Choosing moments to bound the energy of a C₁₂H₁₀ hydrocarbon with one square and one hexagon in the extended Hubbard model

The molecule is C₁₂H₁₀, with the SMILES C=C1C(=C)C2=CC(=C)C(=C)C=C12. Its 12 carbons, numbered in that order, have one π orbital each, and the 13 bonds are 1–2–3–4, 5–6–7–8, 9–10, 11–12, 2–12, 3–5, 5–12, 7–9 and 9–11. The Hamiltonian is H = −Σ tᵢⱼhᵢⱼ + U Σ nᵢ↑nᵢ↓ + V Σ (nᵢ − 1)(nⱼ − 1), where hᵢⱼ = Σσ (c†ᵢσ cⱼσ + h.c.) hops along a bond. The hopping tᵢⱼ is 1.1 on 1–2, 3–4, 5–6, 7–8, 9–10 and 11–12, and 0.9 on the other bonds, with U = 4 and V = 1.5 on the bonds.

E₀ is the lowest energy of this finite lattice model with 12 π electrons. Which of 10 families of constraints raise a lower bound on it most cheaply?

Bounds are rounded outwards (lower ones down, upper ones up), and in the table of candidates, shares between 1.5% and 2% are rounded down. Unless stated otherwise, gaps and percentages come from the printed numbers.

The Hückel levels are ±2.427, ±1.862, ±1.342, ±0.962, ±0.850 and ±0.358, so 12 free electrons close a shell below a gap of 0.716, at a total of −15.60. With the interaction, the best determinant found, which breaks spin symmetry with |n↑ − n↓| up to 0.69, gives E₀ ≤ −8.095, and a Lanczos vector of spin 0 over 853,776 determinants gives E₀ ≤ −9.512. Their difference, 1.417, serves as the correlation energy.

A ground state makes the matrix ⟨A†B⟩ positive semidefinite for A, B in any list of operators, and has ⟨A†(Σnᵢ − 12)⟩ = 0, so the least ⟨H⟩ under these conditions is a lower bound. The first list has 1, cᵢσ, nᵢ, nᵢ↑nᵢ↓, cᵢ↑cᵢ↓, the spins Sᵢ and their adjoints. Averaging over spin rotations, particle–hole conjugation and the symmetry (1↔4, 2↔3, 5↔12, 6↔11, 7↔9, 8↔10) leaves 171 unknown moments, and the bound is −15.599, which up to rounding is no better than dropping the interaction. No state has the optimal moments found. They make atom 2 empty, single and double with probabilities p₀ = 0.000, p₁ = 1.000 and p₂ = 0.000, for which Cauchy–Schwarz limits √(⟨h₁₂⟩² + ⟨h₂₃⟩² + ⟨h₂,₁₂⟩²) to √(8p₁)(√p₀ + √p₂) = 0.00, yet they have √(1.772² + 0.621² + 0.648²) = 1.99.

At atom 2 the equations of motion are
  [c₂↑, H] = −1.1c₁↑ − 0.9c₃↑ − 0.9c₁₂↑ + 4n₂↓c₂↑ + φc₂↑,
  [n₂↓c₂↑, H] = 4n₂↓c₂↑ + φn₂↓c₂↑ − 1.1(n₂↓c₁↑ − S⁻₂c₁↓ + c†₁↓c₂↑c₂↓) − 0.9(n₂↓c₃↑ − S⁻₂c₃↓ + c†₃↓c₂↑c₂↓) − 0.9(n₂↓c₁₂↑ − S⁻₂c₁₂↓ + c†₁₂↓c₂↑c₂↓),
where φ = 1.5(n₁ − 1) + 1.5(n₃ − 1) + 1.5(n₁₂ − 1) is the potential of the other atoms.
They suggest some of these 10 candidates, each taken together with adjoints, spin-rotated images and i ↔ j:
- Hubbard operators: nᵢ↓cᵢ↑ on the 12 atoms
- bond hops: c†ᵢσ cⱼσ′ on the 13 bonds
- spin-dressed electrons: Sᶻᵢcⱼ↑ + S⁻ᵢcⱼ↓ on the 13 bonds
- pair-dressed holes: c†ⱼ↓cᵢ↑cᵢ↓ on the 13 bonds
- electron triples: cᵢ↑cᵢ↓cⱼ↑ on the 13 bonds
- distant pair dressings: c†ₖ↓cᵢ↑cᵢ↓ on the 18 pairs i, k two bonds apart
- distant hops: c†ᵢσ cₖσ′ on the 18 pairs i, k two bonds apart
- two-site density matrices: ρ ⪰ 0 on the 13 bonds
- three-site density matrices: ρ ⪰ 0 on the 20 connected triples
- stationarity conditions: ⟨[H, A†B]⟩ = 0, true of any eigenstate, for A and B of the form cᵢ↑ or nᵢ↓cᵢ↑

Each round tries every candidate left. The table gives the share of the remaining gap that it closes, and in brackets the moments that it adds. Of those that close at least 2% and a third of the round's largest share, the best per added moment is kept. A row ends when its family is kept. We stop after six rounds. Figures for sets whose bounds aren't printed use unrounded values.

candidate | round 1 | round 2 | round 3 | round 4 | round 5 | round 6
Hubbard operators | 25% (51) | 3% (51) | 1% (33) | 3% (90) | 6% (90)
bond hops | 79% (225)
spin-dressed electrons | 0% (146) | 8% (136) | 6% (114)
pair-dressed holes | 13% (128) | 4% (108) | 1% (108) | 11% (244) | 7% (244) | 9% (309)
electron triples | 0% (101) | 10% (91) | 3% (91) | 3% (83) | 1% (83) | 0.4% (83)
distant pair dressings | 0% (261) | 0% (261) | 1% (203) | 8% (395) | 6% (395) | 5% (503)
distant hops | 0% (472) | 47% (416)
two-site density matrices | 16% (8) | 2% (8) | 1% (8) | 5% (0)
three-site density matrices | 58% (366) | 14% (316) | 6% (298) | 15% (270) | 10% (270) | 11% (250)
stationarity conditions | 0% (66) | 0% (66) | 1.6% (57) | 1% (57) | 0.2% (57) | 0.4% (57)

round | added | moments | largest block | seconds for the kept set | E₀ ≥ | gap/correlation energy
1 | bond hops | 396 | 15 | 0.1 | −10.795 | 91%
2 | distant hops | 812 | 24 | 0.5 | −10.188 | 48%
3 | spin-dressed electrons | 926 | 24 | 0.5 | −10.146 | 45%
4 | two-site density matrices | 926 | 24 | 0.5 | −10.114 | 42%
5 | Hubbard operators | 1016 | 25 | 0.6 | −10.076 | 40%
6 | three-site density matrices | 1266 | 25 | 1.1 | −10.014 | 35%

The distant hops work together with the bond hops: they raise the bound by under 0.001 in round 1, but by 0.607 in round 2. Once the bond hops are in, the gain from three-site density matrices falls from 3.531 to 0.183. Leaving one family out of the final set multiplies its gap by 2.8 (bond hops), 1.40 (distant hops), 1.25 (spin-dressed electrons), 1.00 (two-site density matrices), 1.07 (Hubbard operators) and 1.12 (three-site density matrices).

Here are some uncertified moments of the optima found, beside the symmetry-averaged trial state's. Some spin correlations are left out.

moment | round 1 | round 2 | round 6 | trial state
⟨n₁↑n₁↓⟩ | 0.119 | 0.128 | 0.130 | 0.134
⟨n₂↑n₂↓⟩ | 0.176 | 0.160 | 0.169 | 0.161
⟨n₅↑n₅↓⟩ | 0.183 | 0.162 | 0.175 | 0.169
⟨n₆↑n₆↓⟩ | 0.149 | 0.141 | 0.155 | 0.156
⟨n₇↑n₇↓⟩ | 0.169 | 0.159 | 0.172 | 0.167
⟨n₈↑n₈↓⟩ | 0.116 | 0.109 | 0.121 | 0.128
⟨h₁₂⟩ | 1.435 | 1.534 | 1.536 | 1.621
⟨h₂₃⟩ | 0.851 | 0.604 | 0.608 | 0.501
⟨h₂,₁₂⟩ | 0.880 | 0.655 | 0.638 | 0.517
⟨h₅₆⟩ | 1.341 | 1.415 | 1.433 | 1.538
⟨h₅,₁₂⟩ | 0.957 | 0.735 | 0.720 | 0.592
⟨h₆₇⟩ | 0.930 | 0.798 | 0.775 | 0.628
⟨h₇₈⟩ | 1.420 | 1.394 | 1.445 | 1.552
⟨S₁·S₂⟩ | – | – | −0.434 | −0.469
⟨S₂·S₃⟩ | – | – | −0.067 | −0.056
⟨S₂·S₁₂⟩ | – | – | −0.080 | −0.058
⟨S₅·S₆⟩ | – | – | −0.370 | −0.406
⟨S₅·S₁₂⟩ | – | – | −0.102 | −0.073
⟨S₆·S₇⟩ | – | – | −0.132 | −0.084

With the multipliers checked in interval arithmetic, the families kept give −10.014 ≤ E₀ ≤ −9.512. For other values of V, here is the bracket with the first list and Hubbard operators, and the share of it that one more family closes.

V | 0 | 0.5 | 1 | 2 | 4
E₀ ≤ | −7.393 | −7.975 | −8.662 | −10.704 | −30.370
E₀ ≥ | −8.347 | −9.753 | −11.582 | −17.402 | −35.266
bond hops | 0.1% | 45% | 63% | 73% | 76%
spin-dressed electrons | 58% | 24% | 9% | 6% | 3%
pair-dressed holes | 7% | 4% | 2% | 3% | 3%
electron triples | 0% | 7% | 8% | 12% | 3%
distant pair dressings | 3% | 16% | 15% | 9% | 6%
distant hops | 0% | 0.1% | 0.2% | 1% | 1%
two-site density matrices | 0% | 7% | 8% | 12% | 3%
three-site density matrices | 11% | 41% | 51% | 55% | 73%
stationarity conditions | 0% | 0% | 0% | 0% | 0%